5-state Potts model on the diamond lattice, with J₁ and J₃

The infinite diamond lattice has sites (0,0,0), (1,1,1), repeated with periods (2,2,0), (2,0,2) and (0,2,2), with metric R² = x² + y² + z². Each site has one of 5 colours s, and H = Σ J δ(sᵢ, sⱼ), counting each pair once, with couplings labelled by symmetry class.

class | R² | example | pairs per site
1 | 3 | (0,0,0) to (1,1,1) | 2
3 | 11 | (0,0,0) to (−3,1,1) | 6

Bound the ground-state energy per site, E₀, for (J₁, J₃) = (−4, 1) and (2, −1).

With spatial averages P = ⟨δ(sᵢ, sⱼ)⟩, the energy per site is E = 2J₁P₁ + 6J₃P₃. An inequality that holds in every state of a small cluster can be averaged over all the cluster's symmetry images. That makes it a linear constraint on these moments in any configuration, periodic or not. Below, a, b, c, … are the values on a cluster's sites, in order, and brackets give the classes of their pairs. Each step adds a constraint that the last optimum violates, and minimizes E again. The steps were picked from a wider search, with the final certificate known.

For (−4, 1), E = −8P₁ + 6P₃. Term by term, E ≥ −8 at the moments (P₁, P₃) = (1, 0).
On the tetrahedron a (0,0,0), b (2,2,0), c (3,−1,1), d (1,1,1) [ad, bd in class 1; ab, cd in a further class 2, with R² = 8; ac, bc in 3], weights 1, 1, 1, −1 give ⟨Σ N²⟩ = 4 − 4P₁ + 4P₃ ≥ 1+1, or L₁ = 1 − 2P₁ + 2P₃ ≥ 0. Here N is the total weight of the sites of one colour, and 5 integers with a given sum have the least Σ N² when as equal as possible. It was −1 at the last optimum; now linear programming gives E ≥ −5 at (1, 1/2).
On the tetrahedron a (2,2,0), b (1,1,1), c (0,0,0), d (−1,1,−1) [ab, bc, cd in 1; da in 3], one of a = b, b = c, c = d, d ≠ a must fail. Their failure rates obey 3(1 − P₁) + (P₃) ≥ 1, or L₂ = 2 − 3P₁ + P₃ ≥ 0. It was −1/2; now E ≥ −9/2 at (3/4, 1/4).
The certificate is E + 9/2 = (5/2)L₁ + L₂, in which no term is negative. From above, a search of periodic cells suggests colour 1 where x + y − z ≡ 0, 1 mod 8; otherwise colour 2 (4-site cell). Per cell 6 of 8 and 6 of 24 pairs are alike, which matches the optimum, so E₀ = −9/2.
Relative to the ordering energy (a uniformly random configuration’s energy minus this one’s), −2/5 + 9/2 = 41/10, the gap went 85%, 12%, 0, and dropping one constraint reopens it to 20% (L₁) or 12% (L₂). For general couplings the multipliers are (J₁ + 9J₃)/2 on L₁ and −J₁ − 3J₃ on L₂. Varying J₃ alone, the proof holds for 4/9 ≤ J₃ ≤ 4/3. Below 4/9 the structure is beaten by colour 1 everywhere, with moments (1, 1). Above 4/3 it is beaten by colour 1 at (0,0,0), (1,1,1); colour 2 at (0,4,0), (1,5,1); colour 3 at (0,2,2), (1,3,3); otherwise colour 4, with periods (2,0,2), (2,4,−2), (−2,4,2) (8-site cell), with moments (1/2, 0).

For (2, −1), E = 4P₁ − 6P₃. With L₁ and L₂, E ≥ −6 at (0, 1).
On the sites of L₁, weights 1, 1, −1, 1 give ⟨Σ N²⟩ = 4 + 4P₁ − 4P₃ ≥ 1+1, or L₃ = 1 + 2P₁ − 2P₃ ≥ 0. It was −1; now E ≥ −4 at (1/2, 1).
On the tetrahedron a (0,0,0), b (3,1,−1), c (2,−2,0), d (1,1,1) [da in 1; ab, bc, cd in 3], one of a = b, b = c, c = d, d ≠ a must fail. Their failure rates obey 3(1 − P₃) + (P₁) ≥ 1, or L₄ = 2 + P₁ − 3P₃ ≥ 0. It was −1/2; now E ≥ −7/2 at (1/4, 3/4).
The certificate is E + 7/2 = (3/2)L₃ + L₄. Take colour 1 where x + y − z ≡ 0, 5 mod 8; otherwise colour 2 (4-site cell). Per cell 2 of 8 and 18 of 24 pairs are alike, which matches the optimum, so E₀ = −7/2.
Relative to the ordering energy, −2/5 + 7/2 = 31/10, the gap went 81%, 16%, 0, and dropping one constraint reopens it to 16% (L₃) or 16% (L₄). The simpler choice of colour 1 everywhere has moments (1, 1), so the certificate's nonzero term is L₃ = 1, and it lies (3/2)·1 = 3/2 above the lower bound.

The searches whose results were kept took under 0.01 s, with candidate clusters and inequalities already listed.